Keeping one direction of a positive remainder for a well between two plateaus

(a) A particle on the line has H = −d²/dx² + V with V = 4 tanh⁴x + (1/2) tanh³x (ħ²/2m = 1). E₀ is its lowest energy. Compare V with a solvable potential, then improve that bound by the Cauchy–Schwarz inequality.
(b) As in (a), with V = 8 tanh⁴x + (1/2) tanh³x.
(c) As in (a), with V = 20 tanh⁴x + (1/2) tanh³x.

Bounds are rounded outwards (lower ones down, upper ones up). Percentages come from the rounded numbers as printed.

(a) Put t = tanh x ∈ (−1, 1), so that t′ = 1 − t² and V = 4t⁴ + t³/2, which tends to 7/2 on the left and 9/2 on the right.

With the Rosen–Morse potential V₀ = 45t²/16, H₀ has levels eₙ = 45/16 − (5/4 − n)² while 5/4 − n > 0, and a continuum from 45/16. It has φ = (sech x)^(5/4) at energy e₀ = 5/4 and a gap Δ = 3/2 above it. The remainder P = V − V₀ + 5/8 is nonnegative,
  V − V₀ + 5/8 = 4t⁴ + t³/2 − 45t²/16 + 5/8 = 4(t² + t/16 − 3/8)² + (11/64)(t + 6/11)² + 1/88 ≥ 0
and dropping it gives E₀ ≥ 5/4 − 5/8 = 5/8.

Keep instead P ≥ |Pφ⟩⟨Pφ|/⟨P⟩ and H₀ ≥ e₀ + Δ(1 − |φ⟩⟨φ|). Their sum exceeds e₀ by at least the lower eigenvalue δ of a 2 × 2 matrix on the span of φ and Pφ, with trace Δ + ⟨P²⟩/⟨P⟩ and determinant Δ⟨P⟩. Averaging over the normalized φ², (n + 5/2)⟨tⁿ⁺¹⟩ = n⟨tⁿ⁻¹⟩, so ⟨t²⟩ = 2/7, ⟨t³⟩ = 0, ⟨t⁴⟩ = 12/77, ⟨t⁵⟩ = 0, ⟨t⁶⟩ = 8/77, ⟨t⁷⟩ = 0 and ⟨t⁸⟩ = 16/209. Then
  ⟨P⟩ = ⟨4t⁴ + t³/2 − 45t²/16 + 5/8⟩ = 48/77 − 45/56 + 5/8 = 137/308
  ⟨P²⟩ = ⟨16t⁸ + 4t⁷ − 89t⁶/4 − 45t⁵/16 + 3305t⁴/256 + 5t³/8 − 225t²/64 + 25/64⟩ = 256/209 − 178/77 + 9915/4928 − 225/224 + 25/64 = 1325/4256
  trace = 3/2 + (1325/4256)/(137/308) = 45811/20824 and determinant = 411/616
so E₀ ≥ 5/8 + δ = 5/8 + 45811/41648 − √((45811/41648)² − 411/616) > 0.988. From above, φ itself gives E₀ ≤ 5/8 + 137/308 = 659/616 < 1.070.

Take ψ = φ = e^(−x/8) (sech x)^(3/2), so that ψ′/φ = −3t/2 − 1/8. Averaging over the normalized φ², (n + 3)⟨tⁿ⁺¹⟩ = n⟨tⁿ⁻¹⟩ − (1/4)⟨tⁿ⟩, so ⟨t⟩ = −1/12, ⟨t²⟩ = 49/192, ⟨t³⟩ = −59/1280 and ⟨t⁴⟩ = 3979/30720. Then
  kinetic = ⟨9t²/4 + 3t/8 + 1/64⟩ = 147/256 − 1/32 + 1/64 = 143/256
  potential = ⟨4t⁴ + t³/2⟩ = 3979/7680 − 59/2560 = 1901/3840
and E₀ ≤ 143/256 + 1901/3840 = 2023/1920 < 1.054.

So 0.988 ≤ E₀ ≤ 1.054, a gap of 6.3% of the zero-point energy (1.04). Numerically (uncertified) E₀ ≈ 1.0432. On the same scale the lower bounds 0.625 and 0.988 miss it by 40% and 5.3%, and the upper bounds 1.070 and 1.054 by 2.6% and 1.0%. The projection recovers 87% of what dropping P lost.

(b) Put t = tanh x ∈ (−1, 1), so that t′ = 1 − t² and V = 8t⁴ + t³/2, which tends to 15/2 on the left and 17/2 on the right.

With the Rosen–Morse potential V₀ = 77t²/16, H₀ has levels eₙ = 77/16 − (7/4 − n)² while 7/4 − n > 0, and a continuum from 77/16. It has φ = (sech x)^(7/4) at energy e₀ = 7/4 and a gap Δ = 5/2 above it. The remainder P = V − V₀ + 7/8 is nonnegative,
  V − V₀ + 7/8 = 8t⁴ + t³/2 − 77t²/16 + 7/8 = (t + 7/12)²[8(t − 53/96)² + 29249/220032] + (343/1719)(t + 5/336)² ≥ 0
and dropping it gives E₀ ≥ 7/4 − 7/8 = 7/8.

Averaging over the normalized φ², (n + 7/2)⟨tⁿ⁺¹⟩ = n⟨tⁿ⁻¹⟩, so ⟨t²⟩ = 2/9, ⟨t³⟩ = 0, ⟨t⁴⟩ = 4/39, ⟨t⁵⟩ = 0, ⟨t⁶⟩ = 40/663, ⟨t⁷⟩ = 0 and ⟨t⁸⟩ = 80/1989. Then
  ⟨P⟩ = ⟨8t⁴ + t³/2 − 77t²/16 + 7/8⟩ = 32/39 − 77/72 + 7/8 = 293/468
  ⟨P²⟩ = ⟨64t⁸ + 8t⁷ − 307t⁶/4 − 77t⁵/16 + 9513t⁴/256 + 7t³/8 − 539t²/64 + 49/64⟩ = 5120/1989 − 3070/663 + 3171/832 − 539/288 + 49/64 = 13771/21216
  trace = 5/2 + (13771/21216)/(293/468) = 481/136 and determinant = 1465/936
so E₀ ≥ 7/8 + δ = 7/8 + 481/272 − √((481/272)² − 1465/936) > 1.393. From above, φ itself gives E₀ ≤ 7/8 + 293/468 = 1405/936 < 1.502.

So 1.393 ≤ E₀ ≤ 1.502, a gap of 7.4% of the zero-point energy (1.47). Numerically (uncertified) E₀ ≈ 1.4690. On the same scale the lower bounds 0.875 and 1.393 miss it by 40% and 5.2%, and the upper by 2.2%. The projection recovers 87% of what dropping P lost.

(c) Put t = tanh x ∈ (−1, 1), so that t′ = 1 − t² and V = 20t⁴ + t³/2, which tends to 39/2 on the left and 41/2 on the right.

With the Rosen–Morse potential V₀ = 12t², H₀ has levels eₙ = 12 − (3 − n)² while 3 − n > 0, and a continuum from 12. It has φ = sech³x at energy e₀ = 3 and a gap Δ = 5 above it. The remainder P = V − V₀ + 2 is nonnegative,
  V − V₀ + 2 = 20t⁴ + t³/2 − 12t² + 2 = 20(t² + t/80 − 3/10)² + (t + 1)(49/320 − t/320) + 3/64 ≥ 0
and dropping it gives E₀ ≥ 3 − 2 = 1.

Averaging over the normalized φ², (n + 6)⟨tⁿ⁺¹⟩ = n⟨tⁿ⁻¹⟩, so ⟨t²⟩ = 1/7, ⟨t³⟩ = 0, ⟨t⁴⟩ = 1/21, ⟨t⁵⟩ = 0, ⟨t⁶⟩ = 5/231, ⟨t⁷⟩ = 0 and ⟨t⁸⟩ = 5/429. Then
  ⟨P⟩ = ⟨20t⁴ + t³/2 − 12t² + 2⟩ = 20/21 − 12/7 + 2 = 26/21
  ⟨P²⟩ = ⟨400t⁸ + 20t⁷ − 1919t⁶/4 − 12t⁵ + 224t⁴ + 2t³ − 48t² + 4⟩ = 2000/429 − 9595/924 + 32/3 − 48/7 + 4 = 25073/12012
  trace = 5 + (25073/12012)/(26/21) = 99433/14872 and determinant = 130/21
so E₀ ≥ 1 + δ = 1 + 99433/29744 − √((99433/29744)² − 130/21) > 2.110. From above, φ itself gives E₀ ≤ 1 + 26/21 = 47/21 < 2.239.

So 2.110 ≤ E₀ ≤ 2.239, a gap of 5.8% of the zero-point energy. Numerically (uncertified) E₀ ≈ 2.2120. On the same scale the lower bounds 1.000 and 2.110 miss it by 55% and 4.6%, and the upper by 1.2%. The projection recovers 92% of what dropping P lost.